Conditions for an energy difference from 2-RDM bounds: 6 electrons in 6 orbitals of dimethylsilane with its C1–Si–C3–H9 dihedral at 120°

Dimethylsilane (C₂H₈Si, SMILES C[SiH2]C, with its heavy atoms numbered from the left), turned about its Si–C3 bond so that the dihedral C1–Si–C3–H9 is 120° (from 60°). Bond lengths in Å: Si–C3 1.90; Si–H7 1.47; C3–H9 1.09. We keep 6 electrons in 6 localized RHF/def2-SVP orbitals, and freeze the other 28. Filled in the mean field: 1 = σ(C3–H9), 2 = σ(Si–C3), 3 = σ(Si–H7). Empty: 4 = σ*(Si–C3), 5 = σ*(Si–H7), 6 = σ*(C3–H9).

H = Σ h_pq E_pq + ½ Σ (pq|rs)(E_pq E_rs − δ_qr E_ps), where E_pq = a_p†a_q + b_p†b_q, and a and b annihilate up and down electrons. Our bounds are for this finite model, defined by these rounded integrals, with h_pq = h_qp, (pq|rs) = (qp|rs) = (rs|pq) and all others zero. Repulsion integrals under 8 were replaced by their mean field. All energies are in millihartree.
h11 = −2473, h22 = −2492, h33 = −2024, h44 = −1665, h55 = −1398, h66 = −1619, h12 = −138, h13 = 9, h14 = 67, h15 = −3, h16 = −201, h23 = −70, h24 = 166, h25 = −5, h26 = −49, h34 = −95, h35 = −42, h45 = −115, h46 = 32, h56 = 22
(11|11) = 684, (11|22) = 402, (11|33) = 176, (11|44) = 341, (11|55) = 200, (11|66) = 628, (22|22) = 602, (22|33) = 267, (22|44) = 469, (22|55) = 297, (22|66) = 410, (33|33) = 596, (33|44) = 294, (33|55) = 494, (33|66) = 177, (44|44) = 421, (44|55) = 313, (44|66) = 349, (55|55) = 460, (55|66) = 200, (66|66) = 631
(12|12) = 20, (14|14) = 13, (16|16) = 151, (24|24) = 101, (25|25) = 14, (26|26) = 21, (34|34) = 16, (35|35) = 111, (45|45) = 23, (46|46) = 15
(11|12) = 18, (11|14) = −10, (11|15) = 21, (11|24) = −98, (11|25) = −20, (11|26) = 25, (11|34) = 17, (11|35) = 20, (11|45) = 19, (22|12) = 22, (22|14) = −19, (22|16) = 90, (22|23) = 8, (22|24) = −70, (22|25) = −11, (22|34) = 30, (22|35) = 42, (22|45) = 35, (33|14) = −9, (33|15) = −9, (33|16) = 19, (33|24) = 44, (33|25) = 32, (33|35) = −82, (33|45) = 12, (44|12) = 13, (44|14) = −13, (44|16) = 74, (44|24) = −38, (44|34) = 14, (44|35) = 41, (44|45) = 17, (55|14) = −9, (55|15) = −8, (55|16) = 22, (55|24) = 42, (55|25) = 22, (55|35) = −57, (66|12) = 10, (66|15) = 19, (66|24) = −107, (66|25) = −19, (66|26) = 16, (66|34) = 18, (66|35) = 20, (66|45) = 22
(12|14) = −13, (12|26) = 17, (12|46) = −13, (14|26) = −12, (14|46) = 12, (16|24) = −42, (16|45) = 10, (16|56) = 8, (23|35) = 9, (24|25) = 15, (24|35) = 9, (24|45) = −10, (25|45) = 11, (26|46) = −15, (34|45) = 16

Let Δ be the energy of the lowest doublet with 5 electrons less that of the lowest singlet with 6, which is an ionization energy within these orbitals. The difference of two lower bounds only estimates Δ. A rigorous window takes each lower bound against the other state's upper bound, so its width is the sum of the two gaps. Which conditions narrow it? The variational 2-RDM (two-electron reduced density matrix) lower bound, or bootstrap, is a semidefinite program. Its unknowns are the one- and two-body moments (expectation values), and it minimizes ⟨H⟩ under conditions that the true state meets. The moments that it finds, the minimizer, need not be those of any state. They can be taken real, and averaged over spin rotations. For an open shell, averaging over rotations makes the program smaller but the bound weaker. We start with the sum rules ⟨N⟩ = 6, ⟨E_pq N⟩ = 6⟨E_pq⟩ and ⟨S²⟩ = 0 for the singlet, or ⟨N⟩ = 5, ⟨E_pq N⟩ = 5⟨E_pq⟩ and ⟨S²⟩ = ¾ for the doublet, and with ⟨O†O⟩ ≥ 0 for every O that removes two electrons (the P condition), adds two (Q) or moves one (G). At each step we try further conditions, going on to larger ones, up to a limit, if none gains much. We shortlist them by their results, and from that list keep for both states the cheapest that narrows the window at least two thirds as much as the best. Where a cost differs between the states we give the larger.

For orbital 1, say, α1 = a1†a1, β1 = b1†b1, α1′ = 1 − α1, n1 = E11, m1 = 2 − n1, q1 = n1 − 1, S1 is its spin, and z1, s1 and d1 project on zero, single and double occupation. Numbers are computed in floating point unless they are called proved. Proved bounds are rounded outwards. Unproved energies and gains can be off by 1 in their last digit, as we round them so that they add up. Working uses the printed numbers, an expectation value given without working uses the unrounded moments, and a 0 may be a small number rounded.

The upper bounds come from trial states. Their main configurations are given as the number of electrons in each orbital, with their weights rounded down.
With 6 electrons, the lowest singlet eigenvector is at −8790.386, with 222000 97.7%, 022002 0.75%, 220020 0.70%, 202200 0.56%, 112101 0.16%, 202110 0.02%.
With 5 electrons, the lowest doublet eigenvector is at −8343.011, with 212000 47.8%, 221000 33.1%, 122000 14.2%, 211100 0.71%, 211010 0.54%, 112001 0.53%.
They put Δ at 447.375.

Step 1. P, Q and G leave gaps of 1.540 and 6.061. So the difference of the two lower bounds has an error of −4.521, and the window on Δ has width 7.601.

We look at the singlet. We show a few of the moments, rounded, in units of 10⁻⁴. We mostly pick ones that differ a lot from the trial state's, or that a test below depends on.
moment | meaning | trial state | minimizer
z2 | σ(Si–C3) empty | 62 | 72
m1m3 | holes in σ(C3–H9) times holes in σ(Si–H7) | 3 | 193
m3n6 | holes in σ(Si–H7) times electrons in σ*(C3–H9) | 3 | 202
n5n6 | electrons in σ*(Si–H7) times electrons in σ*(C3–H9) | 3 | 196
S2·S6 | spin correlation of σ(Si–C3) and σ*(C3–H9) | 4 | 8
E42² | a pair from σ(Si–C3) to σ*(Si–C3) | −1510 | −1575
E61² | a pair from σ(C3–H9) to σ*(C3–H9) | −1741 | −1787
Against the trial state, the minimizer changes the terms of H that move no electrons by +1.75. Among the others, it saves most on moving a pair from σ(C3–H9) to σ*(C3–H9) (−0.69), then a pair from σ(Si–C3) to σ*(Si–C3) (−0.65), then two electrons from σ(C3–H9) and σ(Si–C3) to σ*(Si–C3) and σ*(C3–H9) (−0.57).
With K = n4 + n5 + n6 electrons excited, ⟨K(K − 1)⟩/⟨K⟩ would be 1 for double excitations alone. It is 1.03 in the trial state and 2.41 in the minimizer, whose excitations come in larger bunches.

To find the numbered tests, we scan thousands of simple inequalities at the minimizer, and pick a few that it breaks, favouring short ones with a large estimated gain.

(1) W = S2·S4 − 2 S2·S6 vanishes unless σ(Si–C3) has an unpaired electron. If only orbital 4 has one too, W ≥ −¾, and if only 6 has, W ≥ −½. If both have, W is −¼ in the quartet and ¼ ± ½√7 in the doublets. So, rounding down, W ≥ −(9/8) s2.
⟨(9/8) s2 + S2·S4 − 2 S2·S6⟩ = (9/8)(12) + (−9) − 2(8) = −11.5, which is impossible. The trial state gives 4.2. Mixing in 11.5/15.7 ≈ 73% of the trial state would repair it, so alone it can close at most that much of the gap.

We look at the doublet.
moment | meaning | trial state | minimizer
z3 | σ(Si–H7) empty | 100 | 101
m1m3 | holes in σ(C3–H9) times holes in σ(Si–H7) | 115 | 222
m3n5 | holes in σ(Si–H7) times electrons in σ*(Si–H7) | 359 | 415
S1·S3 | spin correlation of σ(C3–H9) and σ(Si–H7) | 6 | 39
E42² | a pair from σ(Si–C3) to σ*(Si–C3) | −607 | −952
Against the trial state, the minimizer changes the terms of H that move no electrons by +4.55. Among the others, it saves most on moving a pair from σ(Si–C3) to σ*(Si–C3) (−3.49), then a pair from σ(C3–H9) to σ*(C3–H9) (−2.06), then a pair from σ(Si–H7) to σ*(Si–H7) (−1.76).

(2) X = m3 − n5, or 2 less the electrons in σ(Si–H7) and σ*(Si–H7), takes integer values, so X² ≥ X.
⟨X⟩ = ⟨m3 − n5⟩ = 3753 − 232 = 3521
⟨X²⟩ = ⟨m3 + n5 + 2 z3 + 2 d5 − 2 m3n5⟩ = 3753 + 232 + 2(101) + 2(66) − 2(415) = 3489
⟨½X(X − 1)⟩ = ½(3489) − ½(3521) = −16, which is impossible. The trial state gives 3.1. So alone it can close at most 16/19.1 ≈ 84% of the gap.

Erdahl's T1 condition is ⟨O†O + OO†⟩ ≥ 0 for any sum O of products of three annihilators. The three-body terms cancel.
(3) This tests the amplitude for moving an electron from σ(Si–H7) to σ*(Si–H7) with the T1 operators u = a3b3a5 and v = a3a5b5, writing (u,v) for ⟨u†v + vu†⟩.
(u,u) = ⟨α3β3α5 + α3′β3′α5′⟩ = ⟨α5 + α3′β3′ − α3′α5 − β3′α5⟩ = 116 + 101 − 114 − 94 = 9
(v,v) = ⟨α3α5β5 + α3′α5′β5′⟩ = ⟨α3′ − α3′α5 − α3′β5 + α5β5⟩ = 1876 − 114 − 94 + 66 = 1734
(u,v) = ⟨b5†b3α3′ − b5†b3α5⟩ = −236 − (−32) = −204
For O = 8u + v, (O,O) = 64(9) + 1734 + 16(−204) = −954, which is impossible. The trial state gives 112.

T2 is like T1, but for products of a creator followed by two annihilators. T2′ extends T2 by letting each of its two squares add its own single annihilators, on any of the same orbitals, to O. Braces limit O to some orbitals. Three sets in braces give the orbitals for each of O's three factors. Doublet or quartet limits O to that spin. We can ask that a few orbitals have a positive reduced density matrix, with only the electron numbers and spins that the other orbitals can complete. Its higher moments are new unknowns, shared with any other condition on those orbitals.
A condition's cost is its number of Lagrange multipliers: one for an equation or inequality, and r(r + 1)/2 for each spin block with r rows, which makes 2034 for P, Q and G. Its gain is the rise in the bound when we add it and solve again.
To search for good orbitals for a type of condition, we estimate the gains of many choices for one state, solve with up to three of the most promising, and list the best for that state. Other candidates may just take the orbitals of a numbered test. In all we solve with 16 conditions, and list 8.
condition | cost | singlet's gain | doublet's gain | error | width
(1) alone | 1 | 0.062 | 0.000 | −4.583 | 7.539
(2) alone | 1 | 0.000 | 0.152 | −4.369 | 7.449
T1 on {3,5} | 3 | 0.000 | 0.306 | −4.215 | 7.295
(2) for every choice of orbitals | 15 | 0.000 | 0.152 | −4.369 | 7.449
density matrix of {3,5} | 15 | 0.001 | 0.306 | −4.216 | 7.294
T2′ on {2,6} | 81 | 0.064 | 0.013 | −4.572 | 7.524
quartet T2 on {2,3,4,5} | 300 | 0.517 | 0.943 | −4.095 | 6.141
T1 on {2,5}{3,4}{2,3,4,5,6} | 336 | 0.435 | 1.271 | −3.685 | 5.895
We keep quartet T2 on {2,3,4,5}, and the gaps become 1.023 and 5.118.

Step 2. The doublet has the larger gap.
moment | meaning | trial state | minimizer
d6 | σ*(C3–H9) doubly occupied | 57 | 71
m1m3 | holes in σ(C3–H9) times holes in σ(Si–H7) | 115 | 242
m3n6 | holes in σ(Si–H7) times electrons in σ*(C3–H9) | 69 | 202
q2n4 | excess electrons in σ(Si–C3) times electrons in σ*(Si–C3) | −67 | −110
E42² | a pair from σ(Si–C3) to σ*(Si–C3) | −607 | −839

The negative eigenvalues of the whole T1 matrix, over spin orbitals, add up to −673 in those units, with most weight on products of the orbitals 126 (16%), 124 (7%), 336 (7%) and 146 (7%). Those of T2 add up to −3119, led by 4†16 (4%), 1†12 (4%), 1†14 (3%) and 6†16 (3%).

(4) W = 5 S1·S6 − 3 S2·S6 vanishes unless σ*(C3–H9) has an unpaired electron. If only orbital 1 has one too, W ≥ −15/4, and if only 2 has, W ≥ −¾. If both have, W is ½ in the quartet and −4 or 3 in the doublets. So W ≥ −4 s6.
⟨4 s6 + 5 S1·S6 − 3 S2·S6⟩ = 4(67) + 5(−52) − 3(20) = −52, which is impossible. The trial state gives 24.1. So alone it can close at most 52/76.1 ≈ 68% of the gap.

(5) X = α2 + β2 + α4 + β4 + β6 − β1′ − 1 takes integer values, so X(X − 1) ≥ 0.
⟨½X(X − 1)⟩ = ⟨1 + 2 β1′ − α2 − β2 − α4 − β4 − β6 − β1′α2 − β1′β2 − β1′α4 − β1′β4 − β1′β6 + α2β2 + α2α4 + β2α4 + α2β4 + β2β4 + α2β6 + β2β6 + α4β4 + α4β6 + β4β6⟩ = 10000 + 2(890) − 7409 − 7409 − 124 − 124 − 105 − 833 − 840 − 35 − 36 − 103 + 4883 + 12 + 57 + 57 + 12 + 52 + 65 + 39 + 28 + 20 = −13, which is impossible. The trial state gives 10.8. So alone it can close at most 13/23.8 ≈ 55% of the gap.

We solve with 12 conditions, and list 6.
condition | cost | singlet's gain | doublet's gain | error | width
(5) alone | 1 | 0.000 | 0.085 | −4.010 | 6.056
(4) alone | 1 | 0.027 | 0.049 | −4.073 | 6.065
density matrix of {1,2,6} | 105 | 0.322 | 0.487 | −3.930 | 5.332
quartet T2 on {1,2,4,6} | 300 | 0.528 | 0.703 | −3.920 | 4.910
density matrices of {1,2,6}, {1,4,6} and {2,4,6} | 315 | 0.482 | 0.992 | −3.585 | 4.667
T1 on {1,2}{1,4,5}{2,4,6} | 396 | 0.493 | 1.157 | −3.431 | 4.491
We keep quartet T2 on {1,2,4,6}, and the gaps become 0.495 and 4.415.

Step 3. The doublet has the larger gap.
moment | meaning | trial state | minimizer
m1m3 | holes in σ(C3–H9) times holes in σ(Si–H7) | 115 | 274
m3n6 | holes in σ(Si–H7) times electrons in σ*(C3–H9) | 69 | 221
n5n6 | electrons in σ*(Si–H7) times electrons in σ*(C3–H9) | 4 | 103
E42² | a pair from σ(Si–C3) to σ*(Si–C3) | −607 | −797
E53² | a pair from σ(Si–H7) to σ*(Si–H7) | −1086 | −1230

We solve with 24 conditions, and list 8.
condition | cost | singlet's gain | doublet's gain | error | width
T2′ on {1,2} | 81 | 0.000 | 0.000 | −3.920 | 4.910
density matrix of {2,3,5} | 105 | 0.068 | 0.722 | −3.266 | 4.120
doublet T1 on {4,6}{1,2,4}{1,2,4} | 120 | 0.027 | 0.384 | −3.563 | 4.499
T1 on {2,6}{1,2,4}{1,2,4,5} | 396 | 0.095 | 0.763 | −3.252 | 4.052
T1 on {3,4,5}{1,2,3,4}{1,2,3,5} | 796 | 0.184 | 1.269 | −2.835 | 3.457
doublet T1 on {1,2,3,4,5} | 820 | 0.181 | 1.302 | −2.799 | 3.427
T2 on {1,2,3,4,5,6}†{6}{1,2,3} | 837 | 0.034 | 0.199 | −3.755 | 4.677
T1 on {1,2,3,4,5} | 875 | 0.185 | 1.304 | −2.801 | 3.421
We keep T1 on {3,4,5}{1,2,3,4}{1,2,3,5}, and the gaps become 0.311 and 3.146.

Step 4. The doublet has the larger gap.
moment | meaning | trial state | minimizer
m1m3 | holes in σ(C3–H9) times holes in σ(Si–H7) | 115 | 250
m1n6 | holes in σ(C3–H9) times electrons in σ*(C3–H9) | 298 | 332
m3n4 | holes in σ(Si–H7) times electrons in σ*(Si–C3) | 140 | 170
m3n6 | holes in σ(Si–H7) times electrons in σ*(C3–H9) | 69 | 214
E42² | a pair from σ(Si–C3) to σ*(Si–C3) | −607 | −738

(6) This tests the amplitude for moving an electron from σ(C3–H9) to σ*(Si–C3) with the T1 operators u = a1b1a6, v = a1b2a6 and w = a2b4a6.
(u,u) = ⟨α1β1α6 + α1′β1′α6′⟩ = ⟨α6 + α1′β1′ − α1′α6 − β1′α6⟩ = 103 + 60 − 100 − 66 = −3, which is already impossible
(v,v) = ⟨α1β2α6 + α1′β2′α6′⟩ = ⟨α1′ − α1′β2 − α1′α6 + β2α6⟩ = 883 − 832 − 100 + 60 = 11
(w,w) = ⟨α2β4α6 + α2′β4′α6′⟩ = ⟨1 − α2 − β4 − α6 + α2β4 + α2α6 + β4α6⟩ = 10000 − 7397 − 119 − 103 + 61 + 70 + 18 = 2530
(u,v) = ⟨−b2†b1α1′ + b2†b1α6⟩ = −(−5) + (−1) = 4
(u,w) = ⟨a2†b4†b1a1⟩ = 50
(v,w) = ⟨a2†b4†b2a1⟩ = −166
For O = 12u − 10v − w, (O,O) = 144(−3) + 100(11) + 2530 − 240(4) − 24(50) + 20(−166) = −2282, which is impossible. The trial state gives 739.

(7) X = α2 + α4 + α5 − α3′ takes integer values, so X(X − 1) ≥ 0.
⟨½X(X − 1)⟩ = ⟨α3′ − α2α3′ + α2α4 + α2α5 − α3′α4 − α3′α5 + α4α5⟩ = 1848 − 1765 + 17 + 59 − 62 − 103 + 3 = −3, which is impossible. The trial state gives 3. So alone it can close at most 3/6 ≈ 50% of the gap.

We solve with 19 conditions, and list 10. From a long list like this one we also drop some at random, but never the best of all for that state.
condition | cost | singlet's gain | doublet's gain | error | width
(7) alone | 1 | 0.000 | 0.045 | −2.790 | 3.412
(6) with any coefficients | 6 | 0.000 | 0.088 | −2.747 | 3.369
T1 on {6}{1,2}{1,4} | 34 | 0.001 | 0.107 | −2.729 | 3.349
density matrices of {1,2,6}, {1,3,6}, {1,4,6} and {1,5,6} | 420 | 0.099 | 0.669 | −2.265 | 2.689
doublet T1 on {1,6}{2,4,6}{1,2,3,4,5} | 820 | 0.090 | 0.664 | −2.261 | 2.703
density matrix of {2,3,4,5} | 860 | 0.063 | 0.667 | −2.231 | 2.727
T1 on {1,2,3,4,6} | 875 | 0.048 | 0.609 | −2.274 | 2.800
T1 on {1,6}{2,4,6}{1,2,3,4,5} | 925 | 0.091 | 0.664 | −2.262 | 2.702
quartet T2 on {1,3,4,5}†{1,3,4,5,6}{2,3,4,5,6} | 1830 | 0.052 | 0.252 | −2.635 | 3.153
all of T1 | 2695 | 0.146 | 1.324 | −1.657 | 1.987
We keep all of T1, and the gaps become 0.165 and 1.822.

Step 5. The doublet has the larger gap.
moment | meaning | trial state | minimizer
m1n5 | holes in σ(C3–H9) times electrons in σ*(Si–H7) | 38 | 80
m3n6 | holes in σ(Si–H7) times electrons in σ*(C3–H9) | 69 | 111
n5n6 | electrons in σ*(Si–H7) times electrons in σ*(C3–H9) | 4 | 39
E42² | a pair from σ(Si–C3) to σ*(Si–C3) | −607 | −730
E53² | a pair from σ(Si–H7) to σ*(Si–H7) | −1086 | −1141

We solve with 12 conditions, and list 6.
condition | cost | singlet's gain | doublet's gain | error | width
T2′ on {2,3,5} | 606 | 0.000 | 0.003 | −1.654 | 1.984
density matrix of {1,2,4,6} | 860 | 0.048 | 0.550 | −1.155 | 1.389
quartet T2 on {1,2,3,4,5} | 1275 | 0.006 | 0.141 | −1.522 | 1.840
density matrices of {1,2,4,6} and {2,3,4,5} | 1720 | 0.072 | 0.946 | −0.783 | 0.969
quartet T2 | 4095 | 0.018 | 0.376 | −1.299 | 1.593
T2 on {3,4,5,6}†{1,2,3}{1,3,4,5,6} | 6636 | 0.003 | 0.054 | −1.606 | 1.930
We keep the density matrices of {1,2,4,6} and {2,3,4,5}, and the gaps become 0.093 and 0.876.

Step 6. The doublet has the larger gap.
moment | meaning | trial state | minimizer
m1m3 | holes in σ(C3–H9) times holes in σ(Si–H7) | 115 | 147
m1n5 | holes in σ(C3–H9) times electrons in σ*(Si–H7) | 38 | 71
m3n6 | holes in σ(Si–H7) times electrons in σ*(C3–H9) | 69 | 103
n5n6 | electrons in σ*(Si–H7) times electrons in σ*(C3–H9) | 4 | 36
E41E62 | electrons from σ(C3–H9) to σ*(Si–C3) and from σ(Si–C3) to σ*(C3–H9) | −41 | −2

condition | cost | singlet's gain | doublet's gain | error | width
density matrices of {1,2,3}, {1,2,5}, {1,3,4} and {1,3,5} | 420 | 0.013 | 0.005 | −0.791 | 0.951
quartet T2 | 4095 | 0.005 | 0.189 | −0.599 | 0.775
We keep quartet T2, and the gaps become 0.088 and 0.687.

For comparison, P, Q and G would leave 0.166 and 1.965 with all of T1 at a cost of 2695, or 0.010 and 0.274 with all of T2′ at a cost of 30201.

For the member of the multiplet with Sz = S, which S₊ annihilates, instead of the average over rotations, P, Q and G alone would cost 5772 and leave an energy gap of 1.577 for the doublet.

For the conditions that we kept, the Lagrange multipliers write H as a constant plus terms with nonnegative expectation values (a sum-of-squares certificate, too long to print). Rounding them and the trial states, checking in exact arithmetic and rounding the result outwards proves −8790.475 ≤ E(singlet) ≤ −8790.385 and −8343.699 ≤ E(doublet) ≤ −8343.010.
So 446.686 ≤ Δ ≤ 447.465.